H₄³⁺ as a regular tetrahedron: a lower bound from the local energy of a combination of Slater functions

An electron moves around these fixed nuclei, with positions (x, y, z) in bohr:
  1: charge 1 at (0.5, 0, 0.35)
  2: charge 1 at (0, 0.5, −0.35)
  3: charge 1 at (0, −0.5, −0.35)
  4: charge 1 at (−0.5, 0, 0.35)
E is the ground-state energy. In atomic units, without the constant repulsion between the nuclei, H = −∇²/2 + V, where V is the sum over the nuclei of −(charge)/(distance from the nucleus). Write Δ for ∇².
A variational calculation with many Gaussians gives E ≈ −3.6802 (computed). The task is to prove a lower bound without a basis set.

Terms that are alike share a coefficient, and are written as sums:
  Σ is over all the nuclei
  Σ_K is over the pairs (1, 2), (1, 3), (1, 4), (2, 3), (2, 4) and (3, 4), 0.99 apart
  Σ_T is over the triples (1, 2, 3), (1, 2, 4), (1, 3, 4) and (2, 3, 4)
Inside a sum, a, b and d are the electron's distances from the first, second and third nucleus. So |∇a| = 1 and Δa = 2/a, and c = ∇a·∇b is the cosine of the angle between the directions to the two nuclei. Also r² = x² + y² + z².

For a positive function P, which may have cusps but no kink across a surface, the local energy of φ = P is
  W = Hφ/φ = V − ΔP/(2P).
For any state ψ, integration by parts gives ⟨ψ|H − W|ψ⟩ = ∫|∇ψ − ψ∇φ/φ|²/2 ≥ 0, so E ≥ inf W (Barta's inequality). If P is a linear combination of fixed functions, W ≥ a given bound is one linear constraint on the coefficients for each point, so the best bound comes from linear programs, and needs no integrals. Only a few constraints are active. Adding a multiple of f to P changes W at the rate ((V − W)f − Δf/2)/P. The sum of these rates, weighted by the active constraints' Lagrange multipliers, is the rate at which the best bound starts to change, so it gives the coefficient's sign. The exception is an f that outgrows P far away, as a negative coefficient would then make P negative. Limits are for ε → 0⁺. Where W diverges, the constraint is that its leading coefficient is not negative, and the rates are those of that coefficient. The rates use the printed coefficients. Multipliers and optimized values are only computed. The multipliers add up to 1, apart from those where W diverges, and negligible ones are left out. “Proved” means that P > 0 and W ≥ the bound were verified for all configurations by interval arithmetic on boxes, with 1/r as a coordinate far away, and with each pole bounded through its coefficient. Proved bounds are rounded down, and the gaps and their percentages come from the bounds and E as printed.

Far away, W tends to −k²/2 if P falls off as exp(−kr), so the bound can only approach E if k ≤ √(−2E) ≈ 2.71. Start with equal orbitals on all the nuclei, P = Σ(exp(−2.5a)). At a nucleus, W has a pole with coefficient 2.5/P minus the charge. For one nucleus of each kind:
  nucleus 1: P ≈ 1.248, coefficient 1.003
No pole is negative, and E ≥ −5.59 is proved, which leaves a gap of 1.9 to the computed E. W is lowest at (0, 0, 0), 0.61 from nuclei 1, 2, 3 and 4, which is constraint (1).

Each new term comes from a scan of simple ones, with exponents and constants sized from the variational calculation. Every candidate in turn is added, with all the coefficients roughly optimized, and is set aside if that fails or makes them very large. One of the rest is picked by how close its bound comes to the computed E, with a penalty for a long formula. The other candidates shown are sampled afterwards, favouring those that gain, but leaving out any that beat it or nearly tie. Pairs of the candidates shown are tried too, though some may be skipped. A pair is kept only if it looks clearly better than those tried that include the term picked and have no tiny coefficient. The search also tries dropping a term that it added earlier. These tries are reported only when they are adopted.

Round 1. About 30 candidates are tried for a term βf, including these:
  f = Σ_K((a + b) exp(−1.25a − 1.25b)), Δf = Σ_K((2/a − 2.5(a + b)/a + 2/b − 2.5(a + b)/b − 5(1 + c) + 3.125(1 + c)(a + b)) exp(−1.25a − 1.25b)). It outgrows P far away, so β ≥ 0.
  f = exp(−2.5√(0.5 + r²)), Δf = (6.25r²/(0.5 + r²) + 2.5r²/((0.5 + r²)√(0.5 + r²)) − 7.5/√(0.5 + r²)) exp(−2.5√(0.5 + r²)).
  f = Σ_K(exp(−1.25a − 1.25b)/(a + b)), Δf = Σ_K((−2.5/(a(a + b)) − 2.5/(b(a + b)) + 3.125(1 + c)/(a + b) − 2/(a(a + b)²) − 2/(b(a + b)²) + 5(1 + c)/(a + b)² + 4(1 + c)/(a + b)³) exp(−1.25a − 1.25b)).
  f = Σ_K((a − b)² exp(−1.25a − 1.25b)), Δf = Σ_K((4(a − b)/a − 2.5(a − b)²/a − 4(a − b)/b − 2.5(a − b)²/b + 4(1 − c) + 3.125(1 + c)(a − b)²) exp(−1.25a − 1.25b)).
  f = exp(−4√(2 + r²)), Δf = (16r²/(2 + r²) + 4r²/((2 + r²)√(2 + r²)) − 12/√(2 + r²)) exp(−4√(2 + r²)).
With all the coefficients optimized again:
  f | rate at (1) | best β | bound
  Σ_K((a + b) exp(−1.25a − 1.25b)) | 1.4 | 0.90 | −5.11
  exp(−2.5√(0.5 + r²)) | 0.85 | 6.7 | −3.91
  Σ_K(exp(−1.25a − 1.25b)/(a + b)) | 3.1 | 0.42 | −4.73
  Σ_K((a − b)² exp(−1.25a − 1.25b)) | −4.0 | −0.49 | −3.86
  exp(−4√(2 + r²)) | 0.013 | 180 | −4.21
Keep Σ_K((a − b)² exp(−1.25a − 1.25b)), so that P = Σ(exp(−2.5a)) + β Σ_K((a − b)² exp(−1.25a − 1.25b)).
With β = −0.5, E ≥ −3.865 is proved, which leaves a gap of 0.18.
At the optimum, the active constraint is:
  (1) (0.49, 0.44, −0.67), 0.59 from nucleus 2: multiplier 1

Round 2. About 25 candidates are tried for a term γf, including these:
  f = Σ_K(exp(−2a − 2b)), Δf = Σ_K((−4/a − 4/b + 8 + 8c) exp(−2a − 2b)).
  f = Σ_K((a − b) exp(−2.5a) + (b − a) exp(−2.5b)), Δf = Σ_K((2/a − 2/b − 10 + 5b/a + 6.25a − 6.25b + 5c) exp(−2.5a) + (−2/a + 2/b − 10 + 5a/b − 6.25a + 6.25b + 5c) exp(−2.5b)).
  f = Σ_K(exp(−2.5b)/(1 + a) + exp(−2.5a)/(1 + b)), Δf = Σ_K((−5/(a(1 + b)) + 6.25/(1 + b) − 2/(b(1 + b)²) + 5c/(1 + b)² + 2/(1 + b)³) exp(−2.5a) + (−5/(b(1 + a)) + 6.25/(1 + a) − 2/(a(1 + a)²) + 5c/(1 + a)² + 2/(1 + a)³) exp(−2.5b)).
  f = Σ_K(ab exp(−2a − 2b)), Δf = Σ_K((2a/b + 2b/a − 8a − 8b + 2c + 8ab − 4ac − 4bc + 8abc) exp(−2a − 2b)).
  f = Σ_K((a² − b²) exp(−6a) + (b² − a²) exp(−6b)), Δf = Σ_K((−36a + 12b²/a + 36a² − 36b² + 24bc) exp(−6a) + (12a²/b − 36b − 36a² + 24ac + 36b²) exp(−6b)).
With all the coefficients optimized again:
  f | rate at (1) | best γ | bound
  Σ_K(exp(−2a − 2b)) | −0.62 | −0.12 | −3.798
  Σ_K((a − b) exp(−2.5a) + (b − a) exp(−2.5b)) | 0.53 | 0.072 | −3.835
  Σ_K(exp(−2.5b)/(1 + a) + exp(−2.5a)/(1 + b)) | −0.88 | −0.076 | −3.806
  Σ_K(ab exp(−2a − 2b)) | 0.39 | 0.27 | −3.775
  Σ_K((a² − b²) exp(−6a) + (b² − a²) exp(−6b)) | 2.3 | 0.020 | −3.820
Some of their pairs, including the one that looked best, as γf + δg:
  f | g | best γ, δ | bound
  Σ_K(exp(−2a − 2b)) | Σ_K((a² − b²) exp(−6a) + (b² − a²) exp(−6b)) | −0.15, 0.018 | −3.733
  Σ_K(exp(−2a − 2b)) | Σ_K((a − b) exp(−2.5a) + (b − a) exp(−2.5b)) | −0.18, 0.067 | −3.724
  Σ_K(exp(−2a − 2b)) | Σ_K(ab exp(−2a − 2b)) | 0.047, 0.38 | −3.767
  Σ_K((a − b) exp(−2.5a) + (b − a) exp(−2.5b)) | Σ_K(ab exp(−2a − 2b)) | 0.074, 0.32 | −3.741
Keep Σ_K(exp(−2a − 2b)) and Σ_K((a − b) exp(−2.5a) + (b − a) exp(−2.5b)), so that P = Σ(exp(−2.5a)) + β Σ_K((a − b)² exp(−1.25a − 1.25b)) + γ Σ_K(exp(−2a − 2b)) + δ Σ_K((a − b) exp(−2.5a) + (b − a) exp(−2.5b)).
With δ = 0.068, γ = −0.187 and β = −0.325, E ≥ −3.725 is proved, which leaves a gap of 0.045.
At the optimum, the active constraints are:
  (1) (0.31, 0.61, −0.66), 0.45 from nucleus 2: multiplier 0.62
  (2) (0, 0, 0), 0.61 from nuclei 1, 2, 3 and 4: multiplier 0.22
  (3) (0.29, 0, 0.2), 0.26 from nucleus 1: multiplier 0.16

Round 3. So far k = 2.5. Try other values in P = Σ(exp(−ka)) + β Σ_K((a − b)² exp(−0.5ka − 0.5kb)) + γ Σ_K(exp(−2a − 2b)) + δ Σ_K((a − b) exp(−ka) + (b − a) exp(−kb)), optimizing the coefficients for each:
  k = 1.9: −3.930
  k = 2.1: −3.852
  k = 2.3: −3.786
  k = 2.5: −3.724
  k = 2.7: −3.935
So k stays at 2.5.

Round 4. About 20 candidates are tried for a term ηf, including these:
  f = Σ_K((a² − b²) exp(−6a) + (b² − a²) exp(−6b)).
  f = Σ_K(ab exp(−2a − 2b)).
  f = Σ_K(b exp(−2.5a) + a exp(−2.5b)), Δf = Σ_K((2/b − 5b/a + 6.25b − 5c) exp(−2.5a) + (2/a − 5a/b + 6.25a − 5c) exp(−2.5b)). It outgrows P far away, so η ≥ 0.
  f = Σ_K(ab exp(−1.25a − 1.25b)), Δf = Σ_K((2a/b + 2b/a − 2.5a(2 + c) − 2.5b(2 + c) + 2c + 3.125ab(1 + c)) exp(−1.25a − 1.25b)). It outgrows P far away, so η ≥ 0.
  f = exp(−4√(0.5 + r²)), Δf = (16r²/(0.5 + r²) + 4r²/((0.5 + r²)√(0.5 + r²)) − 12/√(0.5 + r²)) exp(−4√(0.5 + r²)).
With all the coefficients optimized again:
  f | rates at (1), (2), (3) | weighted sum | best η | bound
  Σ_K((a² − b²) exp(−6a) + (b² − a²) exp(−6b)) | 1.5, 3.9, 8.6 | 3.2 | 0.0073 | −3.710
  Σ_K(ab exp(−2a − 2b)) | 0.25, 0.24, −0.64 | 0.11 | 0.22 | −3.710
  Σ_K(b exp(−2.5a) + a exp(−2.5b)) | 7.50, −12.2, −9.90 | 0.38 | no gain (meaning under about 1% of what is left to gain)
  Σ_K(ab exp(−1.25a − 1.25b)) | 0.0098, −0.96, −3.0 | −0.69 | no gain
  exp(−4√(0.5 + r²)) | −0.058, 0.43, 0.094 | 0.074 | 0.63 | −3.704
Keep exp(−4√(0.5 + r²)), so that P = Σ(exp(−2.5a)) + β Σ_K((a − b)² exp(−1.25a − 1.25b)) + γ Σ_K(exp(−2a − 2b)) + δ Σ_K((a − b) exp(−2.5a) + (b − a) exp(−2.5b)) + η exp(−4√(0.5 + r²)).
With η = 0.7, δ = 0.097, γ = −0.243 and β = −0.2177, E ≥ −3.705 is proved, which leaves a gap of 0.025.
At the optimum, the active constraints are:
  (1) (0.9, 0, 0.7), 0.53 from nucleus 1: multiplier 0.38
  (2) (0, 0.55, 0.39), 0.74 from nuclei 1, 2 and 4: multiplier 0.37
  (3) (0.3, 0, 0.2), 0.25 from nucleus 1: multiplier 0.25

Round 5. About 20 candidates are tried for a term ζf, including these:
  f = r² exp(−2.5√(2 + r²)), Δf = (6 + 6.25r⁴/(2 + r²) + 2.5r⁴/((2 + r²)√(2 + r²)) − 17.5r²/√(2 + r²)) exp(−2.5√(2 + r²)). It outgrows P far away, so ζ ≥ 0.
  f = Σ(a² exp(−2.5a)), Δf = Σ((6 − 15a + 6.25a²) exp(−2.5a)). It outgrows P far away, so ζ ≥ 0.
  f = Σ(a³ exp(−2.5a)), Δf = Σ((12a − 20a² + 6.25a³) exp(−2.5a)). It outgrows P far away, so ζ ≥ 0.
  f = Σ_K(exp(−3a − 3b)), Δf = Σ_K((−6/a − 6/b + 18 + 18c) exp(−3a − 3b)).
  f = Σ(a² exp(−6a)), Δf = Σ((6 − 36a + 36a²) exp(−6a)).
  f = Σ_K((a² − b²) exp(−6a) + (b² − a²) exp(−6b)).
With all the coefficients optimized again:
  f | rates at (1), (2), (3) | weighted sum | best ζ | bound
  r² exp(−2.5√(2 + r²)) | 0.049, −0.059, −0.099 | −0.028 | no gain
  Σ(a² exp(−2.5a)) | 0.33, 0.22, −2.0 | −0.29 | no gain
  Σ(a³ exp(−2.5a)) | −0.30, −0.73, −1.9 | −0.86 | no gain
  Σ_K(exp(−3a − 3b)) | −0.37, −0.38, 1.3 | 0.044 | 0.037 | −3.7022
  Σ(a² exp(−6a)) | 0.23, −0.026, −0.054 | 0.064 | 0.084 | −3.7006
  Σ_K((a² − b²) exp(−6a) + (b² − a²) exp(−6b)) | 1.8, 2.1, 8.5 | 3.6 | 0.0028 | −3.6950
Keep Σ_K((a² − b²) exp(−6a) + (b² − a²) exp(−6b)), so that P = Σ(exp(−2.5a)) + β Σ_K((a − b)² exp(−1.25a − 1.25b)) + γ Σ_K(exp(−2a − 2b)) + δ Σ_K((a − b) exp(−2.5a) + (b − a) exp(−2.5b)) + η exp(−4√(0.5 + r²)) + ζ Σ_K((a² − b²) exp(−6a) + (b² − a²) exp(−6b)).
With ζ = 0.003, η = 0.36, δ = 0.0784, γ = −0.2105 and β = −0.2775, E ≥ −3.6953 is proved, which leaves a gap of 0.015.
At the optimum, the active constraints are:
  (1) (0.62, 0.37, 0.71), 0.53 from nucleus 1: multiplier 0.45
  (2) (0, 0.6, 0.4), 0.76 from nucleus 2: multiplier 0.3
  (3) (0.27, 0, 0.19), 0.28 from nucleus 1: multiplier 0.25
  (4) (0.5 + ε, 0, 0.35), on nucleus 1: the coefficient of 1/ε in W, multiplier 0.18

Round 6. About 19 candidates are tried for a term κf, including these:
  f = Σ_T((a + b + d) exp(−0.84a − 0.84b − 0.84d)).
  f = Σ_K(ab exp(−2a − 2b)).
  f = Σ(a exp(−2.5a)), Δf = Σ((2/a − 10 + 6.25a) exp(−2.5a)). It outgrows P far away, so κ ≥ 0.
  f = Σ(a² exp(−4a)), Δf = Σ((6 − 24a + 16a²) exp(−4a)).
  f = Σ_K((a² − b²) exp(−4a) + (b² − a²) exp(−4b)), Δf = Σ_K((−24a + 8b²/a + 16a² − 16b² + 16bc) exp(−4a) + (8a²/b − 24b − 16a² + 16ac + 16b²) exp(−4b)).
With all the coefficients optimized again:
  f | rates at (1), (2), (3), (4) | weighted sum | best κ | bound
  Σ_T((a + b + d) exp(−0.84a − 0.84b − 0.84d)) | 1.55, 1.22, −3.81, −1.41 | −0.14 | −0.0021 | −3.6949
  Σ_K(ab exp(−2a − 2b)) | 0.31, 0.44, −0.46, −0.66 | 0.038 | 0.12 | −3.6917
  Σ(a exp(−2.5a)) | 1.02, 0.506, −1.26, −1.79 | −0.026 | no gain
  Σ(a² exp(−4a)) | 0.34, 0.28, −0.39, −0.079 | 0.13 | 0.0075 | −3.6946
  Σ_K((a² − b²) exp(−4a) + (b² − a²) exp(−4b)) | −2.7, 4.6, 9.4, −13 | 0.18 | no gain
Keep Σ_K(ab exp(−2a − 2b)), so that P = Σ(exp(−2.5a)) + β Σ_K((a − b)² exp(−1.25a − 1.25b)) + γ Σ_K(exp(−2a − 2b)) + δ Σ_K((a − b) exp(−2.5a) + (b − a) exp(−2.5b)) + η exp(−4√(0.5 + r²)) + ζ Σ_K((a² − b²) exp(−6a) + (b² − a²) exp(−6b)) + κ Σ_K(ab exp(−2a − 2b)).
With κ = 0.12, ζ = 0.002, η = 0.26, δ = 0.078, γ = −0.154 and β = −0.2696, E ≥ −3.692 is proved, which leaves a gap of 0.012.

So far, P = Σ(exp(−2.5a)) − 0.2696 Σ_K((a − b)² exp(−1.25a − 1.25b)) − 0.154 Σ_K(exp(−2a − 2b)) + 0.078 Σ_K((a − b) exp(−2.5a) + (b − a) exp(−2.5b)) + 0.26 exp(−4√(0.5 + r²)) + 0.002 Σ_K((a² − b²) exp(−6a) + (b² − a²) exp(−6b)) + 0.12 Σ_K(ab exp(−2a − 2b))
gives E ≥ −3.692. The gap is 0.32% of the binding energy, −E.

The search went further. Those steps are left out, as each gained little or was not proved, but they did lead to a better bound. The best one proved is E ≥ −3.6911, which leaves a gap of 0.011, and comes from
  P = Σ(exp(−2.5a)) − 0.2648 Σ_K((a − b)² exp(−1.25a − 1.25b)) − 0.1536 Σ_K(exp(−2a − 2b)) + 0.0794 Σ_K((a − b) exp(−2.5a) + (b − a) exp(−2.5b)) + 0.3 exp(−4√(0.5 + r²)) + 0.0017 Σ_K((a² − b²) exp(−6a) + (b² − a²) exp(−6b)) + 0.13 Σ_K(ab exp(−2a − 2b)) − 0.02 Σ_K(ab exp(−3a − 3b)).